Five s and d bosons between the U(5), O(6) and SU(3) limits: the lowest L = 0 level

In the interacting boson model of a nucleus, five bosons occupy one s and five d states. With n_d the number of d bosons, d̃_m = (−1)^m d_(−m) and T_k = [d† × d̃] coupled to rank k,
H = 4 n_d − Q·Q − n_d², Q = d†s + s†d̃ − 0.6 (√7/2) T₂,
in units of the quadrupole strength. Bound E, the lowest energy with angular momentum L = 0.

After allowing for any numerical error, bounds are rounded outwards (lower ones down, upper ones up), and gaps come from the printed numbers. In the pair matrices, diagonal elements are rounded down, and the others away from zero.

Q = 0.4 Q′ + 0.6 Q″ mixes generators of O(6) and SU(3), so Q·Q = 0.4 Q′·Q′ + 0.6 Q″·Q″ − 0.42 T₂·T₂. In the labels σ of O(6) and τ of O(5), Q′·Q′ = σ(σ + 4) − τ(τ + 3), while Q″·Q″ = C/2 − 3L(L + 1)/8 with the SU(3) Casimir C = λ² + μ² + λμ + 3λ + 3μ, and T₂·T₂ = [4n_d(n_d + 5) − 4τ(τ + 3) + L(L + 1)]/14. So at L = 0, H = f − 0.4 σ(σ + 4) − 0.3 C, with f = 4.6 n_d − 0.88 n_d² + 0.28 τ(τ + 3), and E is at least the sum of the parts' minima. This L allows τ = 0, 3 with n_d = τ, τ + 2, …, and f is least at n_d = 0, τ = 0. With σ ≤ 5 and C ≤ 10·13 (at λ = 10, μ = 0), E ≥ 0 − 18 − 39 ≥ −57.00. The first two parts both conserve τ, and together are tridiagonal in n_d, since σ(σ + 4) = 5·9 − P†P with P = d̃·d̃ − s². At τ = 0 the diagonal is (−10, −5.92, −2.48) and the off-diagonal −0.4·(√200, √168), with no eigenvalue below −14.79. Next, τ = 3 has none below −7.80. So E ≥ −14.79 − 39 ≥ −53.79.

H is also a sum over 10 pairs, once one-body terms are shared among 4 partners. On the pair states (s², d²) of spin 0, (sd, d²) of spin 2 and d² of spin 4, the pair Hamiltonian, rounded so that its lowest eigenvalues can only fall, is [−2.5, −4.4722; −4.4722, −2.575], [−2.9075, 2.245; 2.245, −1.045] and −1.675, with lowest eigenvalues ≥ −7.0099, −4.4068 and −1.675. So E ≥ 10·(−7.0099) ≥ −70.10. Fixing ⟨L·L⟩ = 0 gives −56.56. That optimum is no state, since its unrounded moments give ⟨|d†s − s†d̃|²⟩ ≈ −18 and ⟨T₃·T₃⟩ ≈ −3.6.

Squares of one-body operators can't be negative, so they can be subtracted from H first, as can any multiple of L·L, which vanishes in this sector. The best choice, rounded, is O₁†·O₁ + 0.3 L·L, with O₁ = −0.4 d†s + 0.6 s†d̃ + 0.1 (√7/2) T₂. The pair matrices become [−2.9, −3.3989; −3.3989, −0.0988], [−4.1719, 2.2076; 2.2076, −0.3263] and −5.1738, with lowest eigenvalues ≥ −5.1756, −5.1767 and −5.1738. So E ≥ 10·(−5.1767) ≥ −51.77. Unrounded, the bound is −51.71. Reoptimized, it falls to −53.42 without the squares of rank 2, while any other one kind can be left out to these digits.

The lowest L = 0 states of the three symmetry limits, and diagonalization (30 states), give upper bounds. The relaxations' moments are uncertified.
source | bound on E | ⟨n_d⟩ | ⟨n_d²⟩ | ⟨Q·Q⟩
U(5) vibrator | ≤ −24.99 | 0 | 0 | 25.00
O(6) γ-soft rotor | ≤ −44.94 | 1.67 | 4.33 | 47.28
SU(3) rotor | ≤ −49.49 | 2.96 | 10.16 | 51.18
diagonalization | ≤ −50.34 | 2.47 | 7.89 | 52.33
with squares (30 ms) | ≥ −51.71 | 2.49 | 8.84 | 52.82
pairs and L·L (30 ms) | ≥ −56.56 | 2.38 | 11.88 | 54.18
So −51.71 ≤ E ≤ −50.34, with the lower bound from the unrounded squares, which aren't printed. Relative to the quadrupole energy 52.33, the gaps are 13% for the separate Casimirs, 6.6% for the tridiagonal bound, 12% for pairs with ⟨L·L⟩ fixed and 2.6% with squares.

Two lower bounds and the upper bound, for even L up to 8:
L | tridiagonal | with squares | E ≤
0 | −53.79 | −51.71 | −50.34
2 | −49.84 | −49.91 | −47.83
4 | −43.80 | −45.71 | −42.66
6 | −36.09 | −39.06 | −35.37
8 | −26.48 | −29.86 | −26.46
E(2) − E(0) lies between 0.50 and 3.88, and the ratio [E(4) − E(0)]/[E(2) − E(0)] between 2.03 and 15.36, which excludes a harmonic vibrator's 2.